The hyperfine ground state of an organic triplet with 13 nuclei

A spin 1, S₁, has H = Σ A S₁·I (model values, MHz) with 1 × ¹H (I = 1/2, A = 40), 1 × ¹³C (I = 1/2, A = 8), 2 × ¹H (I = 1/2, A = 5), 1 × ¹H (I = 1/2, A = 3), 1 × ¹⁴N (I = 1, A = 2), 4 × ¹H (I = 1/2, A = 1), 2 × ¹H (I = 1/2, A = −6) and 1 × ¹⁴N (I = 1, A = −50). Bound the lowest energy E₀.

Bounds are rounded outwards (lower ones down, upper ones up), term by term in the sums for δ. Errors come from the printed bounds.

E₀ is at least the sum of the minima of H's parts, and for spins a ≤ b a dot product lies between −a(b+1) and ab. Nucleus by nucleus, E₀ ≥ −40×(1/2)×(1 + 1) − 8×(1/2)×(1 + 1) − 2×5×(1/2)×(1 + 1) − 3×(1/2)×(1 + 1) − 2×1×(1 + 1) − 4×1×(1/2)×(1 + 1) − 2×6×1×(1/2) − 50×1×1 = −125.

Call the groups' total spins S₂ to S₉. A star of bonds has no sign problem, so by Perron–Frobenius the ground state has each at its largest size, K = 1/2 for S₂, 1/2 for S₃, 2×1/2 = 1 for S₄, 1/2 for S₅, 1 for S₆, 4×1/2 = 2 for S₇, 2×1/2 = 1 for S₈ and 1 for S₉. Lieb–Mattis gives its total spin, S = |1/2 + 1/2 + 1 + 1/2 + 1 + 2 − 1 − 1 − 1| = 5/2. The collinear state gives E₀ ≤ −1×(40×1/2 + 8×1/2 + 5×1 + 3×1/2 + 2×1 + 1×2 + 6×1 + 50×1) = −90.5, and group by group E₀ ≥ −40×(1/2)×(1 + 1) − 8×(1/2)×(1 + 1) − 5×1×(1 + 1) − 3×(1/2)×(1 + 1) − 2×1×(1 + 1) − 1×1×(2 + 1) − 6×1×1 − 50×1×1 = −124.

Slice the couplings into nested layers, each with one coupling to a sum of spins S(…):
  32 S₁·S₂ ≥ −32×(1/2)×(1 + 1) = −32
  3 S₁·S(2,3) ≥ −3×1×(1 + 1) = −6
  2 S₁·S(2,3,4) ≥ −2×1×(2 + 1) = −6
  S₁·S(2,3,4,5) ≥ −1×1×(5/2 + 1) = −3.5
  S₁·S(2…6) ≥ −1×1×(7/2 + 1) = −4.5
  S₁·S(2…7) ≥ −1×1×(11/2 + 1) = −6.5
  −6 S₁·S₈ ≥ −6×1×1 = −6
  −50 S₁·S₉ ≥ −50×1×1 = −50
So E₀ ≥ −114.5.

The negative couplings give at least −56, and the positive ones can be treated another way. Split S₁ into 2 spins 1/2, and minimize each alone. For spin 1/2 and A > 0 the ground state has every group up and the central spin down, mixed with single flip-flops. Its energy is −ΣAK/2 − δ, where the secular equation reads δ = Σ A²K/(2ΣAK + 2δ − A). Here 2ΣAK = 69 and A²K = 40²×1/2 = 800, 8²×1/2 = 32, 5²×1 = 25, 3²×1/2 = 4.5, 2²×1 = 4, 1²×2 = 2. The right side falls with δ, so upper and lower bounds alternate, starting from half the largest A:
  δ ≤ 20 gives δ ≥ 800/69 + 32/101 + 25/104 + 4.5/106 + 4/107 + 2/108 ≥ 11.59 + 0.31 + 0.24 + 0.04 + 0.03 + 0.01 = 12.22
  δ ≥ 12.22 gives δ ≤ 800/53.44 + 32/85.44 + 25/88.44 + 4.5/90.44 + 4/91.44 + 2/92.44 ≤ 14.98 + 0.38 + 0.29 + 0.05 + 0.05 + 0.03 = 15.78
  δ ≤ 15.78 gives δ ≥ 800/60.56 + 32/92.56 + 25/95.56 + 4.5/97.56 + 4/98.56 + 2/99.56 ≥ 13.21 + 0.345 + 0.261 + 0.046 + 0.04 + 0.02 = 13.922
  δ ≥ 13.922 gives δ ≤ 800/56.844 + 32/88.844 + 25/91.844 + 4.5/93.844 + 4/94.844 + 2/95.844 ≤ 14.074 + 0.361 + 0.273 + 0.048 + 0.043 + 0.021 = 14.82
So E₀ ≥ −56 − 2×(69/4 + 14.82) = −120.14. That does not improve on the layers.

From above, couple spins of sizes a and b to c (a ⊗ b → c), step by step. In a coupled state Sᵢ acts as gᵢS(X) (projection theorem), with g = 1 at first. Joining X to Y adds the energy G times the product S(X)·S(Y), where G = Σ A gᵢgⱼ over the bonds between them:
  Align S(1,9) to 2: g = 1/2, inner bonds −50×1 = −50.
  Align S(4,5,6,7) to 9/2: g = 1/9 for spin 1/2, 2/9 for spin 1 and 4/9 for spin 2.
  S(1,9) with S₂, 2 ⊗ 1/2 → 3/2: product (3.75 − 6 − 0.75)/2 = −1.5, G = 40×(1/2) = 20, energy −30; g scales by (6 − 1.5)/3.75 = 6/5 and −1/5.
  S(1,2,9) with S₈, 3/2 ⊗ 1 → 5/2: product (8.75 − 3.75 − 2)/2 = 1.5, G = −6×(3/5) = −3.6, energy −5.4; g scales by (3.75 + 1.5)/8.75 = 3/5 and 2/5.
  S(1,2,8,9) with S₃, 5/2 ⊗ 1/2 → 2: product (6 − 8.75 − 0.75)/2 = −1.75, G = 8×(9/25) = 2.88, energy −5.04; g scales by (8.75 − 1.75)/6 = 7/6 and −1/6.
  S(1,2,3,8,9) with S(4,5,6,7), 2 ⊗ 9/2 → 5/2: product (8.75 − 6 − 24.75)/2 = −11, G = 5×(2/9)×(21/50) + 3×(1/9)×(21/50) + 2×(2/9)×(21/50) + 1×(21/50)×(4/9) = 0.98, energy −10.78.
So E₀ ≤ −50 − 30 − 5.4 − 5.04 − 10.78 = −101.22, with S = 5/2.

Diagonalizing 963 states certifies −104.44 ≤ E₀ ≤ −104.43 MHz. Measured from the upper end, and relative to the 13.93 that it gains below the collinear state, the errors are 148% for nuclei, 140% for groups, 72% for layers, 113% for δ and 23% for the coupled state. At total Sᶻ = 5/2, ⟨Sᶻ⟩ ≈ −0.554 for S₁, 0.227 for S₂, 0.308 for S₃, 0.685 for S₄, 0.386 for S₅, 0.847 for S₆, 1.884 for S₇, −0.669 for S₈ and −0.614 for S₉.